The Neumann gap of a polyomino of 16 squares

· · · A B ·
· · · C D ·
E F G H I J
K L M N O ·
· · · P · ·

With ∂ψ/∂n = 0 on the boundary of these 16 unit squares, the continuum −∇² has λ₁ = 0. Bound λ₂. Where does the comparison with a graph lose?

Bounds are rounded outwards (lower ones down, upper ones up). Widths come from the printed bounds.

Let m be the mean of ψ on a square. Over adjacent pairs, Σ(m − m′)² ≤ ∫|∇ψ|², and the variance within the squares is at most ∫|∇ψ|²/π². Adding the variances between and within them gives 1/λ₂ ≤ 1/a + 1/π², where a is the gap of the squares' graph Laplacian.

Dropping BD, DI, EK, FL, GM and IO leaves a tree. Join every pair of squares by its path. By Cauchy–Schwarz, 16/a is at most the largest total length of the paths through one link.

link | smaller side | sizes | each side's summed distances to it | total length
HN | KLMNOP | 6, 10 | 8, 17 | 6×10 + 10×8 + 6×17 = 242
CH | ABCD | 4, 12 | 4, 23 | 4×12 + 12×4 + 4×23 = 188
MN | KLM | 3, 13 | 3, 29 | 3×13 + 13×3 + 3×29 = 165
GH | EFG | 3, 13 | 3, 25 | 3×13 + 13×3 + 3×25 = 153
LM | KL | 2, 14 | 1, 42 | 2×14 + 14×1 + 2×42 = 126
FG | EF | 2, 14 | 1, 38 | 2×14 + 14×1 + 2×38 = 118
AC | AB | 2, 14 | 1, 36 | 2×14 + 14×1 + 2×36 = 114
HI | IJ | 2, 14 | 1, 28 | 2×14 + 14×1 + 2×28 = 98
KL | K | 1, 15 | 0, 56 | 15 + 56 = 71
EF | E | 1, 15 | 0, 52 | 15 + 52 = 67
AB | B | 1, 15 | 0, 50 | 15 + 50 = 65
IJ | J | 1, 15 | 0, 42 | 15 + 42 = 57
CD | D | 1, 15 | 0, 38 | 15 + 38 = 53
NO | O | 1, 15 | 0, 34 | 15 + 34 = 49
NP | P | 1, 15 | 0, 34 | 15 + 34 = 49

So a ≥ 8/121 and λ₂ ≥ 0.0656. The full Laplacian has the diagonal (2, 2, 3, 3, 2, 3, 3, 4, 4, 1, 2, 3, 3, 4, 2, 1). With 0.221 taken off it, the pivots are 1.78, 1.22, 1.96, 0.865, 1.78, 2.22, 2.33, 2.19, 1.04, −0.182, 1.08, 0.884, 1.74, 4.96, 0.048, 0.562. Only J's is negative, so a > 0.221 and λ₂ ≥ 0.216. From above, try a bilinear ψ with these corner values:

  ·   ·   · −16 −16 −16   ·
  ·   ·   · −14 −14 −15   ·
 22  19  11  −3 −10 −12 −12
 22  19  11   2  −5  −9 −12
 22  19  12   2  −3  −6   ·
  ·   ·   ·  −1   0   ·   ·

Summed from A to P, ∫|∇ψ|² = (24 + 16 + 460 + 88 + 54 + 384 + 856 + 444 + 154 + 36 + 54 + 340 + 544 + 226 + 112 + 60)/6 = 642, ∫ψ² = (8112 + 8380 + 4000 + 5896 + 15156 + 8292 + 1414 + 798 + 2992 + 4572 + 15156 + 8542 + 1912 + 148 + 1246 + 30)/36 = 14441/6 and ∫ψ = −3/2. Without its mean, ψ gives λ₂ ≤ 0.267. On triangles of diameter h, Crouzeix–Raviart elements with Liu's correction, and conforming linear ones, give these lower and upper bounds:

h | edges | lower | upper | width/upper | time
1 | 107 | 0.231 | 0.268 | 14% | 10 ms
1/2 | 406 | 0.241 | 0.256 | 5.9% | 20 ms
1/4 | 1580 | 0.2454 | 0.2507 | 2.1% | 40 ms
1/8 | 6232 | 0.2470 | 0.2491 | 0.84% | 0.3 s (also bounding λ₃ to λ₆)

Test each step on an accurate normalized trial state, of energy 0.2480 (uncertified). Its Σ(m − m′)² is 0.2192, which is 88% of that energy. Its means carry 98.05% of the norm, and their Rayleigh quotient on the graph is 0.224, against a ≈ 0.221. The largest jumps in m are 0.20 at GH, 0.19 at FG, 0.17 at LM and 0.16 at MN.